What an optimal T2′ certificate looks like

Example 1: methyl hydroperoxide, in 6-31G

Methyl hydroperoxide (CH₄O₂, SMILES COO, with its heavy atoms numbered from the left). Its nuclei are fixed at these points, in Å:
C −0.194 1.15 0
O2 0.566 −0.026 0
O3 −0.321 −1.148 0
H4 −0.821 1.217 −0.894
H5 −0.821 1.217 0.894
H6 0.547 1.947 0
H7 0.294 −1.892 0
We keep 20 electrons in 32 localized RHF/6-31G orbitals, and freeze 6 core electrons. Filled in Hartree–Fock: 1 = σ(C–O2), 2 = σ(C–H4), 3 = σ(C–H5), 4 = σ(C–H6), 5 = sp(O2), 6 = pz(O2), 7 = σ(O2–O3), 8 = sp(O3), 9 = pz(O3), 10 = σ(O3–H7). Empty: 11 = σ*(C–O2), 12 = σ*(C–H4), 13 = σ*(C–H5), 14 = σ*(C–H6), 15 = σ*(O2–O3), 16 = σ*(O3–H7). Outer (empty, and beyond the valence shells): 17–20 = s, px, py, pz on C; 21–24 = s, px, py, pz on O2; 25–28 = s, px, py, pz on O3; 29 = s on H4; 30 = s on H5; 31 = s on H6; 32 = s on H7.

H is the Hamiltonian in these orbitals, defined by its integrals rounded to doubles, and E₀ is its lowest singlet energy, in this finite basis and not the continuum. Energies are in millihartree, measured from the Hartree–Fock energy, rounded to −189.71988 hartree. Hartree–Fock means the solution that our iterations reach, which need not be the lowest. Bounds are proved, rounding errors included, and other numbers are only computed. The bounds are rounded outwards, and the windows between them come from the printed numbers. A solve can stop short of its optimum, usually by under 0.1 millihartree, so two solves of the same program can differ slightly.

A lower bound L comes from a semidefinite program that writes H − L as a sum of squares, plus terms that vanish at this electron number and spin. The P, Q and G conditions supply the squares O†O in which O is a sum of terms a_p a_q (P), of terms a†_p a†_q (Q), or of terms a†_p a_q and a constant (G). The T2′ condition supplies (C + u)†(C + u) + (C + v)(C + v)†, whose three-body parts cancel. Here C is a sum of cubic terms a†_p a_q a_r, and u and v are sums of single annihilators. We use the doublet part of T2′, in which C has spin ½ and is a sum of terms E_pq a_r, where E_pq = a†_p↑ a_q↑ + a†_p↓ a_q↓. The dual program minimizes the energy over one- and two-electron density matrices that give the vanishing terms a zero mean and no allowed square a negative one. No real state need have these relaxed density matrices. A square's mean is a quadratic form in its coefficients, so each condition says that this form's matrix has no negative eigenvalue. To write it, we normal-order the terms with respect to Hartree–Fock, and count distinct products of spin-orbital operators as orthonormal.

An upper bound comes from a trial state, for which we try two or more choices of orbitals and starting point, suggested by a rough solve with T2′, and keep the most promising. Apart from the bound, we compute the state's second-order perturbation correction, from a random sample of its terms if there are too many to sum. After the rough solve, each solve starts near the trial state's density matrices or from an earlier solution, so a relaxed value that hardly affects the lower bound can stay too close to the trial state's.

A selected-CI trial state of about 2 million determinants in localized orbitals gives E₀ ≤ −366.2, and second-order perturbation theory would lower its energy by 3.0. P, Q and G give E₀ ≥ −466.3, so the window between the bounds is 100.1 wide. Adding T2′ gives E₀ ≥ −373.0, a window of 6.8.

Where the energy is. The pair energy of two occupied orbitals is the mean of the terms of H that move an electron from each into the empty orbitals.
pair (a selection) | in the trial state | relaxed, with P, Q and G | relaxed, with T2′ too
1,1: σ(C–O2), σ(C–O2) | −17.4 | −23.1 | −17.7
1,6: σ(C–O2), pz(O2) | −14.2 | −17.5 | −14.6
2,2: σ(C–H4), σ(C–H4) | −18.7 | −24.3 | −19.0
4,4: σ(C–H6), σ(C–H6) | −18.5 | −24.1 | −18.8
5,5: sp(O2), sp(O2) | −11.0 | −16.5 | −11.3
5,6: sp(O2), pz(O2) | −12.4 | −16.1 | −12.8
6,7: pz(O2), σ(O2–O3) | −13.2 | −15.8 | −13.6
7,7: σ(O2–O3), σ(O2–O3) | −32.6 | −36.1 | −32.9
8,8: sp(O3), sp(O3) | −11.0 | −16.1 | −11.3
8,9: sp(O3), pz(O3) | −12.4 | −15.1 | −12.7
9,10: pz(O3), σ(O3–H7) | −13.4 | −15.9 | −13.7
10,10: σ(O3–H7), σ(O3–H7) | −19.7 | −24.8 | −20.0

Where the slack is. The certificate isn't unique, since a conserved quantity such as N̂ times an annihilator can be moved between C and u and v. We move all of those out of C, which makes its coefficients traceless. A block's weight is the sum of its squared coefficients, its rank counts its orthogonal squares that weigh over 1 millihartree, and its slack is the mean of its squares in the trial state. The slacks add up to the window, apart from rounding. A spin multiplet of squares counts once in the rank, and in full in the weight. With T2′, the ranks can depend on how many squares our solver starts with, and need not be what the optimum requires. With P, Q and G alone:
block | rank | weight | slack
singlet P | 237 | 15000 | 7.74
triplet P | 171 | 32000 | 9.78
singlet Q | 31 | 3200 | 7.40
triplet Q | 6 | 1100 | 2.84
singlet G | 228 | 42000 | 54.82
triplet G | 138 | 18000 | 17.37
With T2′:
block | rank | weight | slack
singlet P | 90 | 6900 | 0.09
triplet P | 64 | 4700 | 0.01
singlet Q | 4 | 390 | 0.06
triplet Q | 0 | under 1 | 0.00
singlet G | 19 | 3000 | 1.01
triplet G | 15 | 350 | 0.01
T2′ | 35 | 52000 | 5.52

Dressed annihilators. The Hartree–Fock state is annihilated by a_s if s is empty and by a†_s if s is filled. So call a_s the leading term of s, in u if s is empty and in v if it is filled. Let Z be the Gram matrix of the T2′ squares' coefficients, shared equally between the two spins, and let W be its block on the leading terms. Column s of Z W⁻¹ defines a square τ_s with the coefficient 1 on the leading term of s and 0 on the other leading terms. With no repulsion, W could be f − μ on the empty orbitals and μ − f on the filled ones, for the Fock matrix f and a Fermi level μ. The table compares them, for the valence orbitals and one outer orbital of each type. It then gives, in thousandths, the trial state's mean of the leading term's square alone (n_s or 1 − n_s, for one spin), its mean of τ_s, and the mean of τ_s at the relaxed density matrices of P, Q and G, where a negative value is a violation. We start the solver with each W_ss near |f_ss − μ|. We stop it once the bound has settled, so a W_ss that hardly affects the bound can still be well off its optimal value.
orbital (a selection) | f_ss | W_ss | leading term alone | τ_s | τ_s, relaxed
1 σ(C–O2) | −1013 | 670 | 15.7 | 0.34 | −8.2
2 σ(C–H4) | −685 | 414 | 13.9 | 0.32 | −6.9
3 σ(C–H5) | −685 | 414 | 13.9 | 0.32 | −6.9
4 σ(C–H6) | −694 | 430 | 14.1 | 0.34 | −8.3
5 sp(O2) | −863 | 507 | 10.7 | 0.39 | −5.7
6 pz(O2) | −540 | 192 | 10.8 | 0.47 | 4.8
7 σ(O2–O3) | −839 | 542 | 32.5 | 0.50 | −9.8
8 sp(O3) | −856 | 506 | 10.3 | 0.32 | −4.8
9 pz(O3) | −536 | 192 | 10.0 | 0.33 | 4.8
10 σ(O3–H7) | −1023 | 707 | 13.2 | 0.21 | −4.8
11 σ*(C–O2) | 516 | 319 | 15.9 | 0.40 | −7.9
12 σ*(C–H4) | 614 | 460 | 11.6 | 0.22 | −4.1
13 σ*(C–H5) | 614 | 460 | 11.6 | 0.22 | −4.1
14 σ*(C–H6) | 612 | 451 | 10.8 | 0.18 | −2.6
15 σ*(O2–O3) | 339 | 129 | 35.7 | 0.80 | −9.7
16 σ*(O3–H7) | 519 | 356 | 12.4 | 0.21 | −1.9
17 outer s(C) | 1302 | 1141 | 0.7 | 0.05 | −0.2
18 outer px(C) | 767 | 641 | 1.9 | 0.09 | −0.5
21 outer s(O2) | 1889 | 1657 | 3.3 | 0.07 | −1.0
22 outer px(O2) | 1332 | 1118 | 4.4 | 0.10 | −1.2
29 outer s(H4) | 881 | 753 | 1.3 | 0.06 | 0.0

Off the diagonal:
orbitals (a selection) | f_st | W_st
1,5 (occupied) | −296 | 263
8,10 (occupied) | −292 | 266
5,7 (occupied) | −203 | 177
7,8 (occupied) | −200 | 170
14,31 (empty) | 401 | 337
13,30 (empty) | 396 | 335
16,32 (empty) | 383 | 322
21,22 (empty) | −217 | −214

Double excitations. If the state has the amplitude t on the excitation i↑ j↓ → a↑ b↓, then to first order τ_a needs the term −t E_bj a_i and τ_i the term t E_jb a_a, in order to vanish on it. First-order perturbation theory with the diagonal of f gives t = −(ai|bj)/Δ, where Δ = f_aa + f_bb − f_ii − f_jj. The trial state's counterpart is ⟨a†_a↑ a†_b↓ a_j↓ a_i↑⟩.
i,j → a,b (a selection) | (ai|bj) | Δ | first-order t | trial state | coefficient in τ_a | in τ_i
1,1 → 11,11: σ(C–O2), σ(C–O2) → σ*(C–O2), σ*(C–O2) | 176 | 3058 | −0.058 | −0.074 | 0.071 | −0.073
1,7 → 11,15: σ(C–O2), σ(O2–O3) → σ*(C–O2), σ*(O2–O3) | −73 | 2707 | 0.027 | 0.026 | −0.026 | 0.028
2,2 → 12,12: σ(C–H4), σ(C–H4) → σ*(C–H4), σ*(C–H4) | 158 | 2598 | −0.061 | −0.083 | 0.076 | −0.070
2,2 → 29,29: σ(C–H4), σ(C–H4) → outer s(H4), outer s(H4) | 75 | 3132 | −0.024 | −0.026 | 0.024 | −0.019
4,4 → 14,14: σ(C–H6), σ(C–H6) → σ*(C–H6), σ*(C–H6) | 158 | 2612 | −0.060 | −0.083 | 0.079 | −0.065
5,5 → 15,15: sp(O2), sp(O2) → σ*(O2–O3), σ*(O2–O3) | 59 | 2404 | −0.025 | −0.030 | 0.034 | −0.046
5,7 → 15,15: sp(O2), σ(O2–O3) → σ*(O2–O3), σ*(O2–O3) | −12 | 2380 | 0.005 | 0.027 | −0.033 | 0.031
6,6 → 24,24: pz(O2), pz(O2) → outer pz(O2), outer pz(O2) | 148 | 3626 | −0.041 | −0.046 | 0.046 | −0.029
7,6 → 15,24: σ(O2–O3), pz(O2) → σ*(O2–O3), outer pz(O2) | −88 | 2991 | 0.029 | 0.027 | −0.030 | 0.030
7,7 → 15,15: σ(O2–O3), σ(O2–O3) → σ*(O2–O3), σ*(O2–O3) | 226 | 2356 | −0.096 | −0.130 | 0.133 | −0.131
7,9 → 15,28: σ(O2–O3), pz(O3) → σ*(O2–O3), outer pz(O3) | 89 | 2896 | −0.031 | −0.029 | 0.031 | −0.031
9,9 → 28,28: pz(O3), pz(O3) → outer pz(O3), outer pz(O3) | 155 | 3436 | −0.045 | −0.051 | 0.051 | −0.035
10,9 → 16,28: σ(O3–H7), pz(O3) → σ*(O3–H7), outer pz(O3) | −98 | 3260 | 0.030 | 0.030 | −0.026 | 0.027
10,10 → 16,16: σ(O3–H7), σ(O3–H7) → σ*(O3–H7), σ*(O3–H7) | 180 | 3084 | −0.058 | −0.076 | 0.064 | −0.070

Other terms. These are the largest coefficients of E_pq a_r in some of the τ_s. Before each we give the integral (sr|pq), to which its product with a†_s contributes.

τ_7, led by σ(O2–O3):
p,q,r | (sr|pq) | coefficient
8,8,15: sp(O3), sp(O3), σ*(O2–O3) | −193 | 0.22
9,9,15: pz(O3), pz(O3), σ*(O2–O3) | −183 | 0.21
28,28,15: outer pz(O3), outer pz(O3), σ*(O2–O3) | −140 | 0.20
10,10,15: σ(O3–H7), σ(O3–H7), σ*(O2–O3) | −162 | 0.19
27,27,15: outer py(O3), outer py(O3), σ*(O2–O3) | −129 | 0.18
26,26,15: outer px(O3), outer px(O3), σ*(O2–O3) | −133 | 0.18
16,16,15: σ*(O3–H7), σ*(O3–H7), σ*(O2–O3) | −126 | 0.18
25,25,15: outer s(O3), outer s(O3), σ*(O2–O3) | −113 | 0.17

τ_16, led by σ*(O3–H7):
p,q,r | (sr|pq) | coefficient
8,8,8: sp(O3), sp(O3), sp(O3) | −53 | −0.11
10,10,16: σ(O3–H7), σ(O3–H7), σ*(O3–H7) | 709 | 0.11
32,32,16: outer s(H7), outer s(H7), σ*(O3–H7) | 526 | 0.09
16,16,16: σ*(O3–H7), σ*(O3–H7), σ*(O3–H7) | 671 | 0.07
9,9,10: pz(O3), pz(O3), σ(O3–H7) | 173 | 0.07
16,10,10: σ*(O3–H7), σ(O3–H7), σ(O3–H7) | 180 | 0.06
32,32,8: outer s(H7), outer s(H7), sp(O3) | 45 | 0.06
16,10,16: σ*(O3–H7), σ(O3–H7), σ*(O3–H7) | 15 | −0.06

How the squares rebuild H. The term a†_s↑ a†_p↓ a_q↓ a_r↑ has the coefficient (sr|pq) in H. The T2′ squares supply it through products of a cubic term with a single operator from u or v, which can carry any of the four indices, and through products of two cubic terms. Up to rounding, the parts in each row add up to the integral.
integral (a selection) | value | single s | single r | single p | single q | two cubic terms | P | Q and G
(3,30|13,30) | −74 | −14 | −21 | 1 | −25 | 4 | −16 | −1
(4,31|14,31) | −73 | −15 | −21 | 1 | −24 | 2 | −16 | −1
(5,6|5,6) | 112 | 23 | 10 | 23 | 10 | 1 | 0 | 46
(5,6|21,24) | 83 | 29 | 16 | 10 | 15 | 12 | 0 | 0
(7,15|7,15) | 226 | 62 | 18 | 62 | 18 | 24 | 1 | 40
(8,9|8,9) | 111 | 26 | 14 | 26 | 14 | 1 | 0 | 30
(9,10|25,28) | 52 | 5 | 32 | 11 | 0 | 5 | 0 | 0
(10,16|10,16) | 180 | 43 | 30 | 43 | 30 | −5 | 11 | 27
(14,31|14,31) | 84 | −3 | −15 | −3 | −15 | −5 | 126 | 0
(16,32|16,32) | 99 | −3 | 6 | −3 | 6 | −9 | 101 | 1

Example 2: 1,2-dioxetane, in 6-31G

The definitions and methods carry over from above, with every symbol now referring to this example.

1,2-dioxetane (C₂H₄O₂, SMILES C1COO1, with its heavy atoms numbered from the left). Its nuclei are fixed at these points, in Å:
C1 0.759 0 −0.669
C2 −0.759 0 −0.669
O3 −0.715 0 0.766
O4 0.715 0 0.766
H5 1.246 0.897 −1.056
H6 1.246 −0.897 −1.056
H7 −1.246 0.897 −1.056
H8 −1.246 −0.897 −1.056
We keep 24 electrons in 40 localized RHF/6-31G orbitals, and freeze 8 core electrons. Filled in Hartree–Fock: 1 = σ(C1–C2), 2 = σ(C1–O4), 3 = σ(C1–H5), 4 = σ(C1–H6), 5 = σ(C2–O3), 6 = σ(C2–H7), 7 = σ(C2–H8), 8 = sp(O3), 9 = py(O3), 10 = σ(O3–O4), 11 = sp(O4), 12 = py(O4). Empty: 13 = σ*(C1–C2), 14 = σ*(C1–O4), 15 = σ*(C1–H5), 16 = σ*(C1–H6), 17 = σ*(C2–O3), 18 = σ*(C2–H7), 19 = σ*(C2–H8), 20 = σ*(O3–O4). Outer (empty, and beyond the valence shells): 21–24 = s, px, py, pz on C1; 25–28 = s, px, py, pz on C2; 29–32 = s, px, py, pz on O3; 33–36 = s, px, py, pz on O4; 37 = s on H5; 38 = s on H6; 39 = s on H7; 40 = s on H8.

Energies are in millihartree, measured from the Hartree–Fock energy, rounded to −227.52190 hartree.

A selected-CI trial state of about 1 million determinants in localized orbitals gives E₀ ≤ −447.5, and second-order perturbation theory would lower its energy by 14.7. P, Q and G give E₀ ≥ −608.9, so the window between the bounds is 161.4 wide. Adding T2′ gives E₀ ≥ −466.7, a window of 19.2.

Where the energy is.
pair (a selection) | in the trial state | relaxed, with P, Q and G | relaxed, with T2′ too
1,1: σ(C1–C2), σ(C1–C2) | −15.4 | −22.6 | −16.1
3,3: σ(C1–H5), σ(C1–H5) | −18.5 | −25.3 | −19.2
5,5: σ(C2–O3), σ(C2–O3) | −18.8 | −24.8 | −19.4
5,9: σ(C2–O3), py(O3) | −14.2 | −17.8 | −15.0
5,10: σ(C2–O3), σ(O3–O4) | −12.8 | −17.2 | −13.7
10,10: σ(O3–O4), σ(O3–O4) | −32.9 | −36.7 | −33.4

Where the slack is. With P, Q and G alone:
block | rank | weight | slack
singlet P | 382 | 20000 | 12.36
triplet P | 277 | 42000 | 13.06
singlet Q | 41 | 3600 | 11.66
triplet Q | 10 | 1500 | 4.05
singlet G | 348 | 52000 | 93.45
triplet G | 199 | 23000 | 26.77
With T2′:
block | rank | weight | slack
singlet P | 134 | 9200 | 0.25
triplet P | 101 | 6600 | 0.02
singlet Q | 6 | 580 | 0.12
triplet Q | 0 | under 1 | 0.00
singlet G | 24 | 4100 | 2.84
triplet G | 19 | 330 | 0.01
T2′ | 42 | 64000 | 15.93

Dressed annihilators.
orbital (a selection) | f_ss | W_ss | leading term alone | τ_s | τ_s, relaxed
1 σ(C1–C2) | −781 | 465 | 15.9 | 0.98 | −14.1
2 σ(C1–O4) | −972 | 628 | 17.5 | 0.79 | −9.4
3 σ(C1–H5) | −719 | 434 | 13.3 | 0.71 | −7.8
4 σ(C1–H6) | −719 | 434 | 13.3 | 0.71 | −7.8
5 σ(C2–O3) | −972 | 628 | 17.5 | 0.79 | −9.4
6 σ(C2–H7) | −719 | 434 | 13.3 | 0.71 | −7.8
7 σ(C2–H8) | −719 | 434 | 13.3 | 0.71 | −7.8
8 sp(O3) | −892 | 522 | 10.1 | 0.73 | −6.2
9 py(O3) | −541 | 184 | 10.1 | 0.87 | 9.3
10 σ(O3–O4) | −831 | 520 | 33.1 | 1.05 | −11.8
11 sp(O4) | −892 | 522 | 10.1 | 0.74 | −6.2
12 py(O4) | −541 | 184 | 10.1 | 0.87 | 9.3
13 σ*(C1–C2) | 545 | 384 | 13.5 | 0.75 | −6.6
14 σ*(C1–O4) | 458 | 283 | 17.9 | 0.98 | −8.0
15 σ*(C1–H5) | 598 | 459 | 10.9 | 0.49 | −4.3
16 σ*(C1–H6) | 598 | 459 | 10.9 | 0.49 | −4.3
17 σ*(C2–O3) | 458 | 283 | 17.9 | 0.98 | −8.0
18 σ*(C2–H7) | 598 | 459 | 10.9 | 0.49 | −4.3
19 σ*(C2–H8) | 598 | 459 | 10.9 | 0.49 | −4.3
20 σ*(O3–O4) | 328 | 130 | 35.6 | 1.64 | −8.1
21 outer s(C1) | 1373 | 1223 | 0.7 | 0.11 | −0.3
22 outer px(C1) | 716 | 613 | 1.7 | 0.21 | −0.6
29 outer s(O3) | 1932 | 1703 | 3.3 | 0.17 | −1.2
30 outer px(O3) | 1366 | 1149 | 2.6 | 0.18 | −1.3
37 outer s(H5) | 848 | 729 | 1.1 | 0.12 | 0.1

Off the diagonal:
orbitals (a selection) | f_st | W_st
2,11 (occupied) | −298 | 261
10,11 (occupied) | −203 | 174
2,10 (occupied) | −175 | 144
1,5 (occupied) | −145 | 124
15,37 (empty) | 397 | 335
33,36 (empty) | −256 | −250
21,25 (empty) | −204 | −201
21,33 (empty) | −202 | −195

Double excitations.
i,j → a,b (a selection) | (ai|bj) | Δ | first-order t | trial state | coefficient in τ_a | in τ_i
1,1 → 13,13: σ(C1–C2), σ(C1–C2) → σ*(C1–C2), σ*(C1–C2) | 155 | 2652 | −0.058 | −0.076 | 0.077 | −0.069
2,2 → 14,14: σ(C1–O4), σ(C1–O4) → σ*(C1–O4), σ*(C1–O4) | 178 | 2860 | −0.062 | −0.081 | 0.080 | −0.080
2,10 → 14,20: σ(C1–O4), σ(O3–O4) → σ*(C1–O4), σ*(O3–O4) | 75 | 2589 | −0.029 | −0.029 | 0.030 | −0.032
2,12 → 14,35: σ(C1–O4), py(O4) → σ*(C1–O4), outer py(O4) | 92 | 3256 | −0.028 | −0.027 | 0.028 | −0.028
6,6 → 18,18: σ(C2–H7), σ(C2–H7) → σ*(C2–H7), σ*(C2–H7) | 159 | 2634 | −0.060 | −0.082 | 0.075 | −0.069
6,6 → 39,39: σ(C2–H7), σ(C2–H7) → outer s(H7), outer s(H7) | 73 | 3134 | −0.023 | −0.025 | 0.023 | −0.019
8,8 → 20,20: sp(O3), sp(O3) → σ*(O3–O4), σ*(O3–O4) | 62 | 2440 | −0.025 | −0.030 | 0.031 | −0.047
8,8 → 29,29: sp(O3), sp(O3) → outer s(O3), outer s(O3) | 88 | 5648 | −0.016 | −0.019 | 0.020 | −0.014
8,9 → 29,31: sp(O3), py(O3) → outer s(O3), outer py(O3) | 93 | 4650 | −0.020 | −0.022 | 0.023 | −0.014
8,10 → 20,20: sp(O3), σ(O3–O4) → σ*(O3–O4), σ*(O3–O4) | −13 | 2379 | 0.005 | 0.024 | −0.030 | 0.028
10,9 → 20,31: σ(O3–O4), py(O3) → σ*(O3–O4), outer py(O3) | −87 | 2985 | 0.029 | 0.027 | −0.029 | 0.030
10,10 → 20,20: σ(O3–O4), σ(O3–O4) → σ*(O3–O4), σ*(O3–O4) | 227 | 2318 | −0.098 | −0.131 | 0.135 | −0.132
12,12 → 20,20: py(O4), py(O4) → σ*(O3–O4), σ*(O3–O4) | 27 | 1738 | −0.016 | −0.020 | 0.027 | −0.039
12,12 → 35,35: py(O4), py(O4) → outer py(O4), outer py(O4) | 149 | 3652 | −0.041 | −0.046 | 0.046 | −0.027

Other terms.

τ_1, led by σ(C1–C2):
p,q,r | (sr|pq) | coefficient
13,13,1: σ*(C1–C2), σ*(C1–C2), σ(C1–C2) | 627 | −0.11
1,1,1: σ(C1–C2), σ(C1–C2), σ(C1–C2) | 696 | −0.09
18,18,13: σ*(C2–H7), σ*(C2–H7), σ*(C1–C2) | −104 | 0.09
16,16,13: σ*(C1–H6), σ*(C1–H6), σ*(C1–C2) | 104 | −0.09
19,19,13: σ*(C2–H8), σ*(C2–H8), σ*(C1–C2) | −104 | 0.09
15,15,13: σ*(C1–H5), σ*(C1–H5), σ*(C1–C2) | 104 | −0.09
26,26,13: outer px(C2), outer px(C2), σ*(C1–C2) | −77 | 0.08
22,22,13: outer px(C1), outer px(C1), σ*(C1–C2) | 77 | −0.08

τ_5, led by σ(C2–O3):
p,q,r | (sr|pq) | coefficient
8,8,17: sp(O3), sp(O3), σ*(C2–O3) | −180 | 0.12
9,9,17: py(O3), py(O3), σ*(C2–O3) | −182 | 0.11
31,31,17: outer py(O3), outer py(O3), σ*(C2–O3) | −137 | 0.10
32,32,17: outer pz(O3), outer pz(O3), σ*(C2–O3) | −131 | 0.10
20,20,17: σ*(O3–O4), σ*(O3–O4), σ*(C2–O3) | −132 | 0.09
30,30,17: outer px(O3), outer px(O3), σ*(C2–O3) | −119 | 0.09
29,29,17: outer s(O3), outer s(O3), σ*(C2–O3) | −107 | 0.09
18,18,17: σ*(C2–H7), σ*(C2–H7), σ*(C2–O3) | 89 | −0.09

How the squares rebuild H.
integral (a selection) | value | single s | single r | single p | single q | two cubic terms | P | Q and G
(2,12|2,12) | 57 | 7 | 7 | 7 | 7 | 2 | 0 | 28
(2,12|14,12) | −31 | −1 | −7 | −12 | −6 | −3 | 0 | −2
(2,12|33,35) | 47 | 16 | 9 | 5 | 8 | 9 | 0 | 0
(2,14|2,14) | 178 | 43 | 25 | 43 | 25 | 6 | 2 | 35
(2,14|36,14) | 79 | 31 | −2 | 23 | −8 | 7 | −1 | 29
(8,9|8,9) | 119 | 23 | 11 | 23 | 11 | 1 | 0 | 50
(8,9|29,31) | 88 | 31 | 18 | 10 | 15 | 13 | 0 | 0
(8,10|8,20) | 48 | 19 | −2 | 20 | 2 | 5 | 0 | 3
(9,31|20,30) | 82 | 3 | 30 | −1 | 28 | 4 | 0 | 18
(10,20|10,20) | 227 | 60 | 19 | 60 | 19 | 22 | 1 | 48
(19,40|19,40) | 83 | −4 | −14 | −4 | −14 | −5 | 123 | 1
(29,31|29,31) | 91 | 17 | 10 | 17 | 10 | 21 | 15 | 0